Two-electron density-matrix bounds for HBeCH₃, (4e, 6o)

The model geometry is C3v, with these bond lengths in Å: Be–C 1.68; Be–H1 1.34; C–H2, C–H3, C–H4 1.10. Angles: C–Be–H1 180°, H2–C–Be 112°. H is the Coulomb Hamiltonian of 4 electrons in the 6 natural orbitals of a ¹A′ CASSCF/def2-SVP solution, with 5 inner orbitals (4 a′, 1 a″) kept full. This finite model is defined by its integrals in double precision, and its lower bounds say nothing about the continuum.

Orbitals (Cs labels; main atomic weights; outer means beyond the valence shells):
1 (a′): σ(Be–C); C 2p 55%, Be 2s 23%
2 (a′): σ(Be–H1); H1 1s 70%, Be 2s 15%
3 (a′): σ*(Be–C, Be–H1); Be 2s 56%, H1 1s 22%
4 (a′): σ*(Be–C, Be–H1); Be 2p 75%, non-valence 13%
5 (a′): outer H1 s
6 (a″): partly outer H1 p

The determinant Φ with occupations |220000⟩ lies at −54.7748 hartree. E is H's lowest singlet eigenvalue, in millihartree (mEh) from there, and −E will be called the correlation energy. How closely does each positivity condition bound E, and what does it forbid?

Energy bounds are rounded outwards (lower ones down, upper ones up). The gaps and percentages that follow come from the printed numbers, and are rounded down where marked ≥.

⟨H⟩ is linear in the one- and two-electron density matrices (the moments), so its minimum under conditions that every state obeys is a lower bound, here certified in interval arithmetic. The minimizing moments are called the optimum. With annihilators a, occupations n = a†a and their total N, ⟨B†B⟩ ≥ 0 for any linear combination B of monomials aa (D), a†a† (Q) or a†a (G). For aaa (T1) or a†aa (T2), the three-electron terms cancel in ⟨B†B + BB†⟩ ≥ 0. The moments are spin-invariant, and obey the sum rules ⟨X(N − 4)⟩ = ⟨XS_z⟩ = 0 for X = 1 or a†a. So the 4 electrons form 3 singlet and 3 triplet pairs, and the 8 holes 10 and 18. The 237 distinct moments fill blocks of these sizes.
operators | A′ | A″
D, Q, spin 0 | 16 | 5
D, Q, spin 1 | 10 | 5
G, spin 0 | 26 | 10
G, spin 1 | 26 | 10
T1, spin 1/2 | 45 | 25
T1, spin 3/2 | 10 | 10
T2, spin 1/2 | 140 | 76
T2, spin 3/2 | 55 | 35

H couples Φ by V = 88 mEh to a function with occupations |202000⟩ that lies Δ = 1344 above it, so those two alone reach about Δ/2 − √(V² + Δ²/4) = −5.7. Full CI (65 ¹A′ functions) gives a state Ψ with the leading weights |220000⟩ 0.978, |202000⟩ 0.0049, |200020⟩ 0.0030, |021100⟩ 0.0028, |201100⟩ 0.0025, |022000⟩ 0.0024 and occupations 1.985, 1.971, 0.021, 0.011, 0.007, 0.004. Ψ proves E ≤ −35.0498 and is numerically exact, so a lower bound's gap to that is its own slack. Among cheaper upper bounds, CISD (31 functions) gives −34.71 and CISDT (53 functions) gives −34.74.

In the ladder, Pauli caps each spin orbital at one electron. An eigenvalue is the least value of a condition's mean square over B with coefficients of norm 1, and the last column has those below −10⁻⁵ of the next two conditions, at each optimum.
conditions | E ≥ | gap | gap over −E | seconds | eigenvalues
D | −796 | 760.9502 | 2171% | 0.04 | Q −1.0, G −2.0
D+Pauli | −796 | 760.9502 | 2171% | 0.05 | Q −1.0, G −2.0
DQ | −47.39 | 12.3402 | 35% | 0.07 | G −0.051, T1 −0.022
DG | −35.263 | 0.2132 | 0.61% | 0.1 | Q −0.0031, T1 −0.0031
DQG | −35.1957 | 0.1459 | 0.42% | 0.1 | T1 −0.00028, T2 −0.00070
DQG+T1 | −35.1069 | 0.0571 | 0.16% | 0.2 | T2 −0.00026
DQG+T2 | −35.0503 | 0.0005 | 0.0014% | 1.0 | –
DQG+T1+T2 | −35.0502 | 0.0004 | 0.0011% | 1 | –

The D+Pauli optimum violates Q, for example on orbital 1 [σ(Be–C)]. For B = a†₁↑a†₁↓, B†B = (1−n₁↑)(1−n₁↓) = 1 − n₁↑ − n₁↓ + n₁↑n₁↓ has the mean 0.007 in Ψ, but −0.768 in that optimum. In all, Q closes 98% of the D+Pauli gap. Imposing this inequality alone gives E ≥ −503, or 39% of the gain from Q.

The DQ optimum violates G, for example on orbital 2 [σ(Be–H1)]. For B = a†₂↑a₂↓, B†B = (1−n₂↑)n₂↓ = n₂↓ − n₂↑n₂↓ has the mean 0.001 in Ψ, but −0.004 in that optimum. In all, G closes 99% of the DQ gap. Imposing this inequality alone gives E ≥ −45.39, or 16% of the gain from G.

The DG optimum violates Q, for example on orbitals 1 [σ(Be–C)], 2 [σ(Be–H1)] and 3, 4 [σ*(Be–C, Be–H1)]. Take B₁ = a†₄↑a†₄↓, B₂ = a†₃↑a†₃↓, B₃ = a†₂↑a†₂↓ and B₄ = a†₁↑a†₁↓.
rounded mean of | Ψ | DG
B₁†B₁ = (1−n₄↑)(1−n₄↓) = 1 − n₄↑ − n₄↓ + n₄↑n₄↓ | 0.99129 | 0.99178
B₂†B₂ = (1−n₃↑)(1−n₃↓) = 1 − n₃↑ − n₃↓ + n₃↑n₃↓ | 0.98606 | 0.98650
B₃†B₃ = (1−n₂↑)(1−n₂↓) = 1 − n₂↑ − n₂↓ + n₂↑n₂↓ | 0.01392 | 0.01376
B₄†B₄ = (1−n₁↑)(1−n₁↓) = 1 − n₁↑ − n₁↓ + n₁↑n₁↓ | 0.00670 | 0.00672
B₁†B₂ = a₄↓a₄↑a†₃↑a†₃↓ = a†₃↑a†₃↓a₄↓a₄↑ | 0.00383 | 0.00445
B₁†B₃ = a₄↓a₄↑a†₂↑a†₂↓ = a†₂↑a†₂↓a₄↓a₄↑ | −0.03138 | −0.03574
B₁†B₄ = a₄↓a₄↑a†₁↑a†₁↓ = a†₁↑a†₁↓a₄↓a₄↑ | −0.03257 | −0.03565
B₂†B₃ = a₃↓a₃↑a†₂↑a†₂↓ = a†₂↑a†₂↓a₃↓a₃↑ | −0.06935 | −0.07172
B₂†B₄ = a₃↓a₃↑a†₁↑a†₁↓ = a†₁↑a†₁↓a₃↓a₃↑ | −0.04938 | −0.05158
B₃†B₄ = a₂↓a₂↑a†₁↑a†₁↓ = a†₁↑a†₁↓a₂↓a₂↑ | 0.00171 | 0.00045
For B = 2B₁ + 3B₂ + 20B₃ + 32B₄, the last column gives ⟨B†B⟩ = 4×0.99178 + 9×0.98650 + 400×0.01376 + 1024×0.00672 + 12×0.00445 − 80×0.03574 − 128×0.03565 − 120×0.07172 − 192×0.05158 + 1280×0.00045 = −0.07186, against 3.02094 in Ψ. In all, Q closes 32% of the DG gap. Imposing this 4×4 block alone gains next to nothing. All of Q on these 4 orbitals gives E ≥ −35.256, or 10% of the gain from Q.

The DQG optimum violates T1, for example on orbitals 1 [σ(Be–C)], 2 [σ(Be–H1)] and 3, 4 [σ*(Be–C, Be–H1)]. Take B₁ = a₄↑a₁↓a₁↑, B₂ = a₄↓a₂↑a₁↑ and B₃ = a₃↓a₂↑a₁↑ (braces are anticommutators).
rounded mean of | Ψ | DQG
{B₁†, B₁} = n₁↑n₁↓n₄↑ + (1−n₁↑)(1−n₁↓)(1−n₄↑) = 1 − n₁↑ − n₁↓ − n₄↑ + n₁↑n₁↓ + n₁↑n₄↑ + n₁↓n₄↑ | 0.006522 | 0.006393
{B₂†, B₂} = n₁↑n₂↑n₄↓ + (1−n₁↑)(1−n₂↑)(1−n₄↓) | 0.000079 | 0.000556
{B₃†, B₃} = n₁↑n₂↑n₃↓ + (1−n₁↑)(1−n₂↑)(1−n₃↓) | 0.000065 | 0.000383
{B₁†, B₂} = [n₁↑ + (1−n₁↑)]a†₁↓a†₄↑a₄↓a₂↑ = a†₁↓a†₄↑a₄↓a₂↑ | −0.000343 | −0.000487
{B₁†, B₃} = [n₁↑ + (1−n₁↑)]a†₁↓a†₄↑a₃↓a₂↑ = a†₁↓a†₄↑a₃↓a₂↑ | −0.000368 | −0.000519
{B₂†, B₃} = [n₁↑n₂↑ − (1−n₁↑)(1−n₂↑)]a†₄↓a₃↓ = −(1 − n₁↑ − n₂↑)a†₄↓a₃↓ | −0.000015 | −0.000438
For B = B₁ + 4B₂ + 5B₃, the last column gives ⟨B†B + BB†⟩ = 0.006393 + 16×0.000556 + 25×0.000383 − 8×0.000487 − 10×0.000519 − 40×0.000438 = −0.001742, against 0.002387 in Ψ. In all, T1 closes 61% of the DQG gap. Imposing this 3×3 block alone gives E ≥ −35.1945, or 1.4% of the gain from T1. All of T1 on these 4 orbitals gives E ≥ −35.1701, or 29% of that gain.

The DQG optimum violates T2, for example on orbitals 1 [σ(Be–C)], 2 [σ(Be–H1)] and 4 [σ*(Be–C, Be–H1)]. Take B₁ = a†₄↓a₄↑a₁↑ and B₂ = a†₁↓a₂↑a₁↑.
rounded mean of | Ψ | DQG
{B₁†, B₁} = n₁↑n₄↑(1−n₄↓) + (1−n₁↑)(1−n₄↑)n₄↓ = n₄↓ + n₁↑n₄↑ − n₁↑n₄↓ − n₄↑n₄↓ | 0.00338 | 0.00296
{B₂†, B₂} = n₁↑(1−n₁↓)n₂↑ + (1−n₁↑)n₁↓(1−n₂↑) | 0.00005 | −0.00003
{B₁†, B₂} = [n₁↑ + (1−n₁↑)]a†₁↓a†₄↑a₄↓a₂↑ = a†₁↓a†₄↑a₄↓a₂↑ | −0.00034 | −0.00049
The last column's −0.00003 for B₂ is already impossible, and the cross term makes it worse. For B = B₁ + 4B₂, ⟨B†B + BB†⟩ = 0.00296 − 16×0.00003 − 8×0.00049 = −0.00144, against 0.00146 in Ψ. In all, T2 closes 99.7% of the DQG gap. Imposing this 2×2 block alone gives E ≥ −35.1905, or 3.6% of the gain from T2. All of T2 on these 3 orbitals gives E ≥ −35.1864, or 6.4% of that gain.

The DQG+T1 optimum violates T2, for example on orbitals 3, 4 [σ*(Be–C, Be–H1)] and 6 [partly outer H1 p]. Take B₁ = a†₃↓a₆↑a₄↑, B₂ = a†₄↓a₆↑a₄↑ and B₃ = a†₆↓a₄↑a₃↑.
rounded mean of | Ψ | DQG+T1
{B₁†, B₁} = (1−n₃↓)n₄↑n₆↑ + n₃↓(1−n₄↑)(1−n₆↑) = n₃↓ − n₃↓n₄↑ − n₃↓n₆↑ + n₄↑n₆↑ | 0.00762 | 0.00770
{B₂†, B₂} = n₄↑(1−n₄↓)n₆↑ + (1−n₄↑)n₄↓(1−n₆↑) | 0.00328 | 0.00321
{B₃†, B₃} = n₃↑n₄↑(1−n₆↓) + (1−n₃↑)(1−n₄↑)n₆↓ | 0.00217 | 0.00191
{B₁†, B₂} = −[n₄↑n₆↑ − (1−n₄↑)(1−n₆↑)]a†₄↓a₃↓ = (1 − n₄↑ − n₆↑)a†₄↓a₃↓ | −0.00028 | −0.00043
{B₁†, B₃} = [n₄↑ + (1−n₄↑)]a†₆↑a†₆↓a₃↓a₃↑ = a†₆↑a†₆↓a₃↓a₃↑ | 0.00319 | 0.00322
{B₂†, B₃} = [n₄↑ + (1−n₄↑)]a†₆↑a†₆↓a₄↓a₃↑ = a†₆↑a†₆↓a₄↓a₃↑ | −0.00169 | −0.00167
For B = 2B₁ − 2B₂ − 5B₃, the last column gives ⟨B†B + BB†⟩ = 4×0.00770 + 4×0.00321 + 25×0.00191 + 8×0.00043 − 20×0.00322 − 20×0.00167 = −0.00297, against 0.00249 in Ψ. In all, T2 closes 99.3% of the DQG+T1 gap. Imposing this 3×3 block alone gives E ≥ −35.1056, or 2.3% of the gain from T2. All of T2 on these 3 orbitals gives E ≥ −35.1028, or 7.2% of that gain.

The optima's moments, here and above, are uncertified. In this selection, n with no arrow counts both spins, and S is an orbital's spin.
rounded mean of | Ψ | DQG+T1+T2 | DQG+T1 | DQG | DQ
n₁ | 1.985 | 1.985 | 1.985 | 1.985 | 1.978
n₂ | 1.971 | 1.971 | 1.971 | 1.971 | 1.970
n₃ | 0.021 | 0.021 | 0.021 | 0.021 | 0.024
n₄ | 0.011 | 0.011 | 0.011 | 0.011 | 0.015
n₅ | 0.007 | 0.007 | 0.007 | 0.007 | 0.008
n₆ | 0.004 | 0.004 | 0.004 | 0.004 | 0.005
a†₃↑a†₃↓a₂↓a₂↑ | −0.069 | −0.069 | −0.070 | −0.072 | −0.069
a†₅↑a†₅↓a₂↓a₂↑ | −0.054 | −0.054 | −0.054 | −0.054 | −0.069
a†₃↑a†₃↓a₁↓a₁↑ | −0.049 | −0.049 | −0.050 | −0.051 | −0.076
S₃·S₄ | −0.004 | −0.004 | −0.004 | −0.004 | −0.005

So −35.0502 ≤ E ≤ −35.0498. CISD provably holds at least 34.71/35.1957 ≥ 98.6% of the correlation energy by DQG, and 34.71/35.0502 ≥ 99.0% by DQG+T1+T2.